Bounds on Be₃¹⁰⁺ (isosceles triangle with apex angle 90°, R = 0.4 bohr) carried over from other molecules

Two electrons move in the continuum around fixed nuclei: Be(1) and Be(3) are each a distance R from Be(2), at an angle of 90°, where R = 0.4. In atomic units Ĥ = h₁ + h₂ + 1/r₁₂, with h = −∇²/2 − 4/r_Be(1) − 4/r_Be(2) − 4/r_Be(3). Energies omit the nuclear repulsion, 2·16/0.4 + 16/0.5657 ≈ 108.284. The point group is C2v, with Be(1) at (0, 0.28, −0.09), Be(2) at (0, 0, 0.19) and Be(3) at (0, −0.28, −0.09). How well do certified results for other charges and sizes bound the energy E of its lowest singlet and triplet, with no new integral?

Bounds are rounded outwards (lower ones down, upper ones up), with L/κ and its weighted sum rounded down and the cost of missing charge up. Percentages come from the printed numbers.

Let another molecule have the certified lower bound L, and fit on some of these centres when enlarged κ times. Scaling gives κT − ΣZ/r + 1/r₁₂ ≥ L/κ with its charges Z, where T is the kinetic energy. Averaging over equivalent placings shares those charges out. From a library of solved molecules of comparable charge and size, a linear program picks some, with weights w that use no more repulsion than Ĥ has (Σw ≤ 1), and leave a share t = 1 − Σwκ ≥ 0 of T. If charges totalling z are missing once w is rounded down, they and tT are bounded like a hydrogenic atom, which costs z²/t for singlets and 5z²/(8t) for triplets. Then E is at least Σ wL/κ less that cost. Each row names a molecule, its charges and the centres that it is put on, and κ is the first two centres' distance here over that in the molecule (rounded up if irrational).

singlets of diatomics | L | κ | Z at Be(1) | Z at Be(2) | L/κ | w
BBe⁷⁺ (5, 4) on Be(2), Be(1) | −37.206 | 0.4/0.6 = 2/3 | 2 | 5 | −55.809 | 0.413
B₂⁸⁺ (5, 5) on Be(1), Be(2) | −51.931 | 0.4/0.4 = 1 | 2.5 | 5 | −51.931 | 0.101
N₂¹²⁺ (7, 7) on Be(1), Be(3) | −79.698 | 0.565685/0.5 ≈ 1.13138 | 7 | 0 | −70.444 | 0.326
FO¹⁵⁺ (9, 8) on Be(2), Be(1) | −150.305 | 0.4/0.25 = 1.6 | 4 | 9 | −93.941 | 0.158
weighted sum |  | 74847241/75000000 | 3.9925 | 3.992 | −66.1016 | 0.998

With z = 2·0.0075 + 0.008 and t = 152759/75000000, E ≥ −66.1016 − 0.2598 = −66.3614.

singlets of up to three centres | L | κ | Z at Be(1) | Z at Be(2) | L/κ | w
Li₃⁷⁺ (3, 3, 3) on Be(1), Be(2), Be(3) | −32.164 | 0.4/0.5 = 0.8 | 3 | 3 | −40.205 | 0.654
C₃¹⁶⁺ (6, 6, 6) on Be(1), Be(2), Be(3) | −119.404 | 0.4/0.3 = 4/3 | 6 | 6 | −89.553 | 0.323
C₂¹⁰⁺ (6, 6) on Be(1), Be(2) | −93.208 | 0.4/0.2 = 2 | 3 | 6 | −46.604 | 0.015
O₂¹⁴⁺ (8, 8) on Be(1), Be(3) | −135.953 | 0.565685/0.25 ≈ 2.26275 | 8 | 0 | −60.084 | 0.005
weighted sum |  | 2388433/2400000 | 3.985 | 3.99 | −56.2192 | 0.997

With z = 2·0.015 + 0.01 and t = 11567/2400000, E ≥ −56.2192 − 0.3320 = −56.5512. From above, the library's best singlet trial function for this shape, that of Li₃⁷⁺ (3, 3, 3) on Be(1), Be(2), Be(3), with κ = 0.8, has T ≤ 13.508, 1/r₁₂ ≤ 2.162 and Σ1/r ≥ 4.910 at Be(1)/Be(3) and 6.122 at Be(2), so E ≤ 13.508/0.8² + (2.162 − 8·4.910 − 4·6.122)/0.8 ≤ −55.901.

triplets of diatomics | L | κ | Z at Be(1) | Z at Be(2) | L/κ | w
NeO¹⁶⁺ (10, 8) on Be(2), Be(1) | −137.239 | 0.4/0.25 = 1.6 | 4 | 10 | −85.775 | 0.4
Be₂⁶⁺ (4, 4) on Be(1), Be(3) | −24.146 | 0.565685/0.8 ≈ 0.70711 | 4 | 0 | −34.148 | 0.145
Be₂⁶⁺ (4, 4) on Be(1), Be(3) | −22.842 | 0.565685/1 ≈ 0.56569 | 4 | 0 | −40.380 | 0.454
weighted sum |  | 0.99935421 | 3.996 | 4 | −57.5940 | 0.999

With z = 2·0.004 and t = 0.00064579, E ≥ −57.5940 − 0.0620 = −57.6560.

triplets of up to three centres | L | κ | Z at Be(1) | Z at Be(2) | L/κ | w
Li₃⁷⁺ (3, 3, 3) on Be(1), Be(2), Be(3) | −26.832 | 0.4/0.5 = 0.8 | 3 | 3 | −33.540 | 0.654
C₃¹⁶⁺ (6, 6, 6) on Be(1), Be(2), Be(3) | −101.983 | 0.4/0.3 = 4/3 | 6 | 6 | −76.488 | 0.323
C₂¹⁰⁺ (6, 6) on Be(1), Be(2) | −67.590 | 0.4/0.2 = 2 | 3 | 6 | −33.795 | 0.015
O₂¹⁴⁺ (8, 8) on Be(1), Be(3) | −110.116 | 0.565685/0.25 ≈ 2.26275 | 8 | 0 | −48.665 | 0.005
weighted sum |  | 2388433/2400000 | 3.985 | 3.99 | −47.3911 | 0.997

With z = 2·0.015 + 0.01 and t = 11567/2400000, E ≥ −47.3911 − 0.2075 = −47.5986. From above, the library's best triplet trial function for this shape, that of Li₃⁷⁺ (3, 3, 3) on Be(1), Be(2), Be(3), with κ = 0.8, has T ≤ 16.089, 1/r₁₂ ≤ 1.383 and Σ1/r ≥ 4.956 at Be(1)/Be(3) and 4.854 at Be(2), so E ≤ 16.089/0.8² + (1.383 − 8·4.956 − 4·4.854)/0.8 ≤ −46.962.

Solving this system directly shows the losses. In brackets is each bound's distance from the direct upper bound, relative to the ionization energy (the ion's ground energy, from a separate trial function, less this level's upper bound: −29.455 + 55.993 = 26.538 for ¹A₁, −29.455 + 47.061 = 17.606 for ³B₂):

spin | direct enclosure | direct, without electron repulsion | carried lower bounds | carried upper bound
singlet | [−55.9939177, −55.9938873] | −58.950 (11%) | −66.3614 (39%), −56.5512 (2.1%) | −55.901 (0.35%)
triplet | [−47.0613628, −47.0613101] | −48.924 (11%) | −57.6560 (60%), −47.5986 (3.1%) | −46.962 (0.56%)

The carried bounds alone put the triplet at least 8.3024 above the singlet.